Onsager's lower bound for Cf¹³⁺

The californium ion Cf¹³⁺ has 85 electrons and a fixed nucleus, with H = Σᵢ(−½∇ᵢ² − 98/rᵢ) + W (continuum, nonrelativistic, atomic units), where W sums 1/rᵢⱼ over 3570 pairs. Bound its lowest energy E by replacing W with a one-electron potential.

Bounds are rounded outwards (lower ones down, upper ones up). Gaps and percentages come from the printed numbers.

The Hartree–Fock determinant [Xe] 4f¹⁴ 5d¹⁰ 5f⁷ ⁸S° gives E ≤ −29771. Its repulsion, 10435, is a spherical Hartree energy of 10907 less X = 472 for exchange and self-interaction. Dropping W leaves hydrogenic shells with 2, 8, 18, 32 and 25 electrons, so E ≥ −98²(2/2 + 8/8 + 18/18 + 32/32 + 25/50) = −43218.

Smear each electron into a unit cloud ∝ exp(−|x − xᵢ|²/s²). By Newton's theorem two clouds repel by at most 1/rᵢⱼ, and the 85 clouds minus any screening charge σ have positive Coulomb energy, a square that we drop. If σ is a sum of Gaussians with charges q and radii a,

W ≥ Σᵢu(rᵢ) − D,  u(r) = Σq erf(r/√(a² + s²))/r − 1/(√(2π)s),  D = ΣΣqq′/√(π(a² + a′²)).

The electrons are now independent, so E is at least the sum of the 85 lowest levels of −½∇² − 98/r + u, less D. One Gaussian, with q = 68.4, a = 0.2 and s = 0.052, makes u = 68.4 erf(r/√0.042704)/r − 1/(0.052√(2π)) and D = 68.4²/(0.2√(2π)) ≤ 9332.38. Sturm counts bound the levels from below, per electron: 1s² −4437.10, 2s² −846.95, 2p⁶ −843.53, 3s² −222.81, 3p⁶ −216.68, 3d¹⁰ −203.59, 4s² −73.50, 4p⁶ −68.64, 4d¹⁰ −58.21, 5s² −40.99, 4f¹⁴ −40.68, 5p⁶ −38.97, 5d¹⁰ −34.93, 5f⁷ −28.72, so E ≥ −21987.48 − 9332.38 ≥ −31320.

Mean radii run from 0.015 to 0.90, so let each electron take, at each r, the allowed s that makes u largest. Each row refits the parameters (the first four rows start from the later ones), and its gap is measured from −29771.

Gaussians in σ | total charge | allowed widths | E ≥ | gap | gap/X | seconds
1 | 68.4 | 0.052 | −31320 | 1549 | 3.28 | 0.7
5 | 84.7 | 0.041 | −30733 | 962 | 2.04 | 0.8
4 | 84.8 | 0.024, 0.084 | −30402 | 631 | 1.34 | 0.9
5 | 84.4 | 0.018, 0.045, 0.12 | −30319 | 548 | 1.16 | 0.9
1 | 65.6 | all | −31044 | 1273 | 2.70 | 0.5
2 | 78.5 | all | −30332 | 561 | 1.19 | 0.6
3 | 83.2 | all | −30244 | 473 | 1.00 | 2
4 | 84.6 | all | −30229 | 458 | 0.970 | 2
5 | 84.7 | all | −30227 | 456 | 0.966 | 2

Of the first row's gap, more Gaussians alone remove 38%, free widths alone 18%, and both 71%.

With the single width 0.041, (q, a) = (0.7, 0.042), (4.4, 0.049), (15, 0.093), (34.3, 0.24), (30.3, 0.65) gives D ≤ 10328.02 and, per electron, the lower bounds 1s² −4346.78, 2s² −787.75, 2p⁶ −776.20, 3s² −211.12, 3p⁶ −201.54, 3d¹⁰ −179.85, 4s² −66.18, 4p⁶ −61.22, 4d¹⁰ −50.92, 4f¹⁴ −35.83, 5s² −27.31, 5p⁶ −25.26, 5d¹⁰ −21.37, 6s² −17.34, 5f⁵ −16.66, so E ≥ −20404.60 − 10328.02 ≥ −30733.

The last row's (q, a) = (1.5, 0.014), (5.2, 0.039), (14.3, 0.096), (32.6, 0.24), (31.1, 0.62) gives D ≤ 10801.57 (the unrounded sum of self-energies near 64.1, 277, 850, 1767, 622 and cross terms near 212, 249, 230, 84.9, 810, 787, 294, 2035, 800, 1721). At a few radii, with one term for each Gaussian and the smeared electron's self-energy last, adding the terms as rounded:

r | best s | u(r) | screened charge 98 − ru
0.01 | 0.011 | 86 + 142 + 166 + 153 + 57 − 36 = 568 | 92.3
0.03 | 0.016 | 48 + 119 + 161 + 152 + 57 − 25 = 512 | 82.6
0.1 | 0.035 | 15.0 + 51.6 + 119.2 + 143.5 + 56.0 − 11.4 = 373.9 | 60.6
0.3 | 0.083 | 5.0 + 17.3 + 47.6 + 98.4 + 52.1 − 4.8 = 215.6 | 33.3
1 | 0.31 | 1.50 + 5.20 + 14.30 + 32.59 + 29.81 − 1.29 = 82.11 | 15.9

Its lowest levels, beside those of the bare nucleus:

subshell | electrons | −98²/2n² | level ≥ | running sum
1s | 2 | −4802 | −4250.03 | −8500.06
2s | 2 | −1201 | −759.30 | −10018.66
2p | 6 | −1201 | −738.51 | −14449.72
3s | 2 | −534 | −203.61 | −14856.94
3p | 6 | −534 | −192.87 | −16014.16
3d | 10 | −534 | −172.28 | −17736.96
4s | 2 | −300 | −60.15 | −17857.26
4p | 6 | −300 | −54.98 | −18187.14
4d | 10 | −300 | −45.13 | −18638.44
4f | 14 | −300 | −31.32 | −19076.92
5s | 2 | −192 | −19.94 | −19116.80
5p | 6 | −192 | −17.78 | −19223.48
5d | 10 | −192 | −13.87 | −19362.18
5f | 7 | −192 | −9.03 | −19425.39

So E ≥ −19425.39 − 10801.57 ≥ −30227, and the gap of 456 is 1.5% of the upper bound's size and 4.4% of the repulsion. Deleting each Gaussian in turn, without refitting, costs 63, 359, 1240, 2384 and 708.

Evaluating each step in the determinant splits the gap (uncertified):

source | first row | last row
smearing | 629 | 198
square: clouds about their mean | 359 | 254
square: that mean minus σ | 469 | 1
the rest: orbital relaxation, mesh and rounding | 92 | 3

The hole energy, u minus the potential of σ, stands in for exchange. Per electron:

orbital | ⟨r⟩ | s there | exchange | hole energy | ratio
1s | 0.015 | 0.012 | −34.6 | −52.9 | 1.5
2s | 0.064 | 0.026 | −14.6 | −25.2 | 1.7
2p | 0.054 | 0.023 | −14.5 | −28.0 | 1.9
3s | 0.16 | 0.050 | −7.58 | −13.7 | 1.8
3p | 0.15 | 0.047 | −7.45 | −14.5 | 1.9
3d | 0.13 | 0.042 | −7.32 | −15.3 | 2.1
4s | 0.34 | 0.093 | −4.13 | −7.53 | 1.8
4p | 0.33 | 0.091 | −3.98 | −7.65 | 1.9
4d | 0.33 | 0.091 | −3.72 | −7.70 | 2.1
4f | 0.31 | 0.085 | −3.33 | −7.66 | 2.3
5s | 0.68 | 0.20 | −1.94 | −3.70 | 1.9
5p | 0.70 | 0.20 | −1.80 | −3.61 | 2.0
5d | 0.76 | 0.22 | −1.50 | −3.33 | 2.2
5f | 0.90 | 0.27 | −1.17 | −2.71 | 2.3

Summed over the determinant's electrons, hole energies overshoot exchange by 37, 102, 134, 129 and 43 in shells n = 1, 2, 3, 4 and 5. The gap is 55 times the 5f orbital's binding energy, 8.36, far too coarse for ionization energies.